Closed walks for free fermions on an infinite decorated chain of three sites per cell

Each site has one fermion mode, and the number of particles is free. H is the sum of h over all shifts of the site numbers by multiples of 3. Enclose the ground-state energy per cell, e₀, for
  (a) h = (−c₁†c₂ + c₁†c₃ + c₂†c₃ − c₃†c₆ + h.c.) + 2c₁†c₁ + 2c₂†c₂ + 2c₃†c₃
  (b) h = (−2c₁†c₂ − 3c₁†c₃ − 3c₂†c₃ − 2c₃†c₆ + h.c.)
  (c) h = (−c₁†c₂ − c₁†c₃ − c₂†c₃ + c₃†c₆ + h.c.)
  (d) h = (−3c₁†c₂ − 2c₁†c₃ − 2c₂†c₃ − c₃†c₆ + h.c.) − c₁†c₁ − c₂†c₂ + c₃†c₃

Bounds, including intermediate ones, are rounded outwards (lower ones down, upper ones up). Percentages come from the rounded numbers as printed.

(a) Let T be the one-particle matrix, with traces per cell. Filling its negative levels gives e₀ = (tr T − S)/2, with S = tr |T|. S is bounded through the traces of powers of T, which are sums over closed walks. Here tr T = 6. Applied to each site's unit vector, T, T² and T³ give the nonzero amplitudes (with × marking repeats)
  site 1 (and 2, in another order): {−1, 1, 2}, {−3, −1 ×2, 3, 6}, {−9, −5 ×2, −1 ×4, 1 ×2, 11, 18}
  site 3: {−1 ×2, 1 ×2, 2}, {−4 ×2, −1 ×4, 1 ×2, 3 ×2, 8}, {−19 ×2, −5 ×4, −1 ×2, 1 ×4, 6 ×2, 11 ×2, 30}
Their squared norms add up to tr T² = 2·6 + 8 = 20, tr T⁴ = 2·56 + 120 = 232 and tr T⁶ = 2·582 + 2042 = 3206. By Hölder's inequality, √((tr T²)³/tr T⁴) ≤ S ≤ √(n tr T²) for n sites. That is √(20³/232) ≤ S ≤ √(3·20), or 5.8722 ≤ S ≤ 7.7460.

By the rows' sums of absolute values, every level has a size x between 0 and 6. Sum over the levels a polynomial that is nonnegative there, and whose only odd power is x:
  (2x − 5)²(6 − x)(x + 11) = −4x⁴ + 339x² − 1445x + 1650, so S ≤ (−4·232 + 339·20 + 1650·3)/1445 ≤ 7.4755
  (x² − 5x + 5)²(x² + 10x + 30) = x⁶ − 35x⁴ + 575x² − 1250x + 750, so S ≤ (3206 − 35·232 + 575·20 + 750·3)/1250 = 7.0688
Finally, e₀ = (6 − S)/2.

Hence −0.5344 ≤ e₀ ≤ 0.0639, a gap of 20% of the upper bound's depth below the spectrum's mean (at 3). A grid of wavevectors gives −0.295 (uncertified).

(b) Here tr T = 0. Applied to each site's unit vector, T, T² and T³ give the nonzero amplitudes
  site 1 (and 2): {−3, −2}, {6 ×3, 9, 13}, {−90, −44, −36, −18 ×4, −12 ×4}
  site 3: {−3 ×2, −2 ×2}, {4 ×2, 6 ×6, 26}, {−96 ×2, −90 ×2, −36, −12 ×8, −8 ×2}
So tr T² = 2·13 + 26 = 52, tr T⁴ = 2·358 + 924 = 1640 and tr T⁶ = 2·13204 + 37208 = 63616. By Hölder's inequality, √(52³/1640) ≤ S ≤ √(3·52), or 9.2594 ≤ S ≤ 12.4900.

Now x ≤ 10:
  (x − 4)²(10 − x)(x + 18) = −x⁴ + 228x² − 1568x + 2880, so S ≤ (−1640 + 228·52 + 2880·3)/1568 = 2357/196 ≤ 12.0256
  (x² − 9x + 17)²(x² + 18x + 98) = x⁶ − 111x⁴ + 6051x² − 24786x + 28322, so S ≤ (63616 − 111·1640 + 6051·52 + 28322·3)/24786 ≤ 11.3449
Finally, e₀ = −S/2.

Hence −5.6725 ≤ e₀ ≤ −4.6297, a gap of 23% of the upper bound's depth below the spectrum's mean (at 0). A grid of wavevectors gives −5.570.

(c) Here tr T = 0. Applied to each site's unit vector, T, T² and T³ give the nonzero amplitudes
  site 1 (and 2): {−1 ×2}, {−1 ×2, 1 ×2, 2}, {−5, −3, −2, −1 ×2, 1 ×6}
  site 3: {−1 ×2, 1 ×2}, {−1 ×4, 1 ×4, 4}, {−5 ×2, −2, −1 ×4, 1 ×6, 7 ×2}
So tr T² = 2·2 + 4 = 8, tr T⁴ = 2·8 + 24 = 40 and tr T⁶ = 2·46 + 162 = 254. By Hölder's inequality, √(8³/40) ≤ S ≤ √(3·8), or 3.5777 ≤ S ≤ 4.8990.

Now x ≤ 4:
  (2x − 3)²(4 − x)(x + 7) = −4x⁴ + 139x² − 363x + 252, so S ≤ (−4·40 + 139·8 + 252·3)/363 = 1708/363 ≤ 4.7053
  (2x² − 7x + 5)²(4x² + 28x + 59) = 16x⁶ − 272x⁴ + 2211x² − 3430x + 1475, so S ≤ (16·254 − 272·40 + 2211·8 + 1475·3)/3430 ≤ 4.4598
  x(x − 2)²(4 − x)(x² + 8x + 18) = −x⁶ + 26x⁴ − 232x² + 288x, so S ≥ (254 − 26·40 + 232·8)/288 = 535/144 ≥ 3.7152
Finally, e₀ = −S/2.

Hence −2.2299 ≤ e₀ ≤ −1.8576, a gap of 20% of the upper bound's depth below the spectrum's mean (at 0). A grid of wavevectors gives −2.142.

(d) Here tr T = −1. Applied to each site's unit vector, T, T² and T³ give the nonzero amplitudes
  site 1 (and 2): {−3, −2, −1}, {2 ×2, 6, 10, 14}, {−64, −56, −46, −4 ×6, −2 ×2}
  site 3: {−2 ×2, −1 ×2, 1}, {−2 ×2, 1 ×2, 2 ×4, 6 ×2, 11}, {−46 ×2, −22 ×2, −9, −4 ×4, −2 ×4, −1 ×2, 3 ×2}
So tr T² = 2·14 + 11 = 39, tr T⁴ = 2·340 + 219 = 899 and tr T⁶ = 2·9452 + 5381 = 24285. By Hölder's inequality, √(39³/899) ≤ S ≤ √(3·39), or 8.1230 ≤ S ≤ 10.8167.

Now x ≤ 7:
  (x − 3)²(7 − x)(x + 13) = −x⁴ + 118x² − 600x + 819, so S ≤ (−899 + 118·39 + 819·3)/600 = 154/15 ≤ 10.2667
  (x² − 7x + 10)²(x² + 14x + 59) = x⁶ − 68x⁴ + 2211x² − 6860x + 5900, so S ≤ (24285 − 68·899 + 2211·39 + 5900·3)/6860 ≤ 9.7788
Finally, e₀ = (−1 − S)/2.

Hence −5.3894 ≤ e₀ ≤ −4.5615, a gap of 20% of the upper bound's depth below the spectrum's mean (at −1/2). A grid of wavevectors gives −5.313.